Quantum bond vibrations in a C₁₈H₁₂ skeleton with one five-membered ring, two six-membered rings and one eight-membered ring

In a Su–Schrieffer–Heeger model without Coulomb terms, 18 π electrons in all, each of spin ½, move on 18 carbon atoms, bonded along 1–2–3–4–5–6–7–8–9–10–11–12–1, 3–10, 6–18–17–16–7, 8–13–14–15–16. The one-electron matrix h has −t on each of the 21 bonds, and each t is the coordinate of its own untruncated oscillator, with the potential (t − 1)²/κ and the quantum ω. In units of an unstrained bond's hopping, κ = 1 and ω = 0.1. Enclose the ground energy E, counted from the free oscillators' zero-point energy.

Bounds are rounded outwards (lower ones down, upper ones up), and both terms of a bond's energy are rounded so as to lower it. The tables' gaps come from the printed numbers.

At t = 1, det(x + h) = x(x¹⁷ − 21x¹⁵ + 180x¹³ − 2x¹² − 819x¹¹ + 26x¹⁰ + 2155x⁹ − 128x⁸ − 3342x⁷ + 306x⁶ + 2962x⁵ − 372x⁴ − 1356x³ + 214x² + 241x − 44). The occupied Hückel levels are −2.479, −2.190, −1.789, −1.511, −1.334, −1.143, −0.917, −0.685, −0.188, which before rounding give −24.471. A Lewis structure that doubles 1–2, 3–10, 4–5, 6–7, 8–9, 11–12, 13–14, 15–16, 17–18, at t = 2, gives E ≤ −9·3 = −27.

At any geometry the electrons' energy is at least −tr|X|, with X = h − μ, and tr|X| ≤ tr(A + XA⁻¹X)/2 for every matrix A > 0. That is quadratic in the t's, so H lies above a set of softened harmonic oscillators. For μ = 0 and a diagonal A, each atom adds −A/2. A bond gains −ct², with c the mean of 1/A on its two atoms, and its ground energy is −c/(1 − κc) + (ω/2)(√(1 − κc) − 1).
A = 2.5, as in McClelland's bound, gives E ≥ −18·1.25 − 21(0.6667 + 0.0113) = −36.738. Better, take A = 2.4 on the twelve atoms with two bonds and 2.8 on the six atoms with three bonds:
seven bonds of type 2–2: c = 5/12, 1 − κc = 7/12, energy −0.7143 − 0.0119
ten bonds of type 2–3: c = 65/168, 1 − κc = 103/168, energy −0.6311 − 0.0109
four bonds of type 3–3: c = 5/14, 1 − κc = 9/14, energy −0.5556 − 0.01
So E ≥ −(12·2.4 + 6·2.8)/2 − 7·0.7262 − 10·0.642 − 4·0.5656 = −36.5658.

From above, relaxing the bonds to t = 1 + κp, with p the bond order, moves the levels to −3.83, −3.46, −2.84, −2.44, −2.17, −1.77, −1.51, −1.22, −0.49, at an elastic cost of 7.601. From the unrounded levels, that determinant gives E ≤ −31.859, and mixing in states with one phonon and one electron–hole pair gives E ≤ −31.950 (30 ms). The unrounded levels' HOMO–LUMO gap goes from 0.188 to 0.628. The tables give upper minus lower bound relative to the upper bound's gain over Hückel, here 7.479. The choice A = |X|, with μ at the Fermi level, makes the inequality exact at one geometry. At the relaxed one its diagonal is 2.17, 2.16, 2.40, 2.08, 2.13, 2.28, 2.28, 2.46, 1.85, 2.45, 2.12, 2.20, 2.06, 2.20, 2.03, 2.43, 2.04, 2.12. The first two rows are worked above, and the last bound is a separate certificate with a full matrix A.
A | E ≥ | gap
a number | −36.738 | 64%
by number of bonds | −36.5658 | 62%
|X| with every t ≈ 1.58 | no bound: the oscillators are unstable | undefined
|X| at the relaxed geometry | no bound: the oscillators are unstable | undefined
optimized (0.1 s) | −32.451 | 6.7%

The optimized A leaves frequencies of 0.10 to 0.80 times ω. Against the determinant it loses 0.592, 23% of that in the potential's minimum and 77% in zero-point energy, while the phonon admixture gains 0.091. Uncertified:
bonds | Hückel p | relaxed t | mean t in the lower bound
1–2 | 0.67 | 1.63 | 1.68
1–12 | 0.62 | 1.68 | 1.60
2–3 | 0.61 | 1.68 | 1.60
3–4 | 0.47 | 1.29 | 1.43
3–10 | 0.49 | 1.56 | 1.49
4–5 | 0.76 | 1.90 | 1.75
5–6 | 0.48 | 1.31 | 1.48
6–7 | 0.51 | 1.69 | 1.49
6–18 | 0.57 | 1.48 | 1.50
7–8 | 0.47 | 1.37 | 1.47
7–16 | 0.52 | 1.43 | 1.53
8–9 | 0.54 | 1.75 | 1.55
8–13 | 0.60 | 1.45 | 1.55
9–10 | 0.55 | 1.37 | 1.53
10–11 | 0.57 | 1.65 | 1.55
11–12 | 0.69 | 1.64 | 1.70
13–14 | 0.64 | 1.78 | 1.68
14–15 | 0.69 | 1.53 | 1.63
15–16 | 0.55 | 1.70 | 1.60
16–17 | 0.53 | 1.44 | 1.44
17–18 | 0.71 | 1.79 | 1.76

one change | range of relaxed t | E ≥, relaxed A | E ≥, optimized A | E ≤ | gap
ω = 0.03 | as above | unstable | −32.126 | −31.888 | 3.2%
ω = 0.3 | as above | unstable | −33.287 | −32.104 | 15%
ω = 0.5 | as above | unstable | −34.023 | −32.233 | 23%
ω = 1 | as above | unstable | −35.657 | −32.490 | 39%
κ = 0.1 | 1.05 to 1.08 | −25.295 | −25.287 | −25.214 | 9.8%
κ = 0.2 | 1.09 to 1.16 | −26.120 | −26.092 | −25.957 | 9.1%
κ = 0.3 | 1.13 to 1.24 | −26.952 | −26.892 | −26.699 | 8.7%
κ = 1.2 | 1.32 to 2.09 | unstable | −34.051 | −33.488 | 6.2%
κ = 1.5 | 1.38 to 2.39 | unstable | −36.470 | −35.832 | 5.6%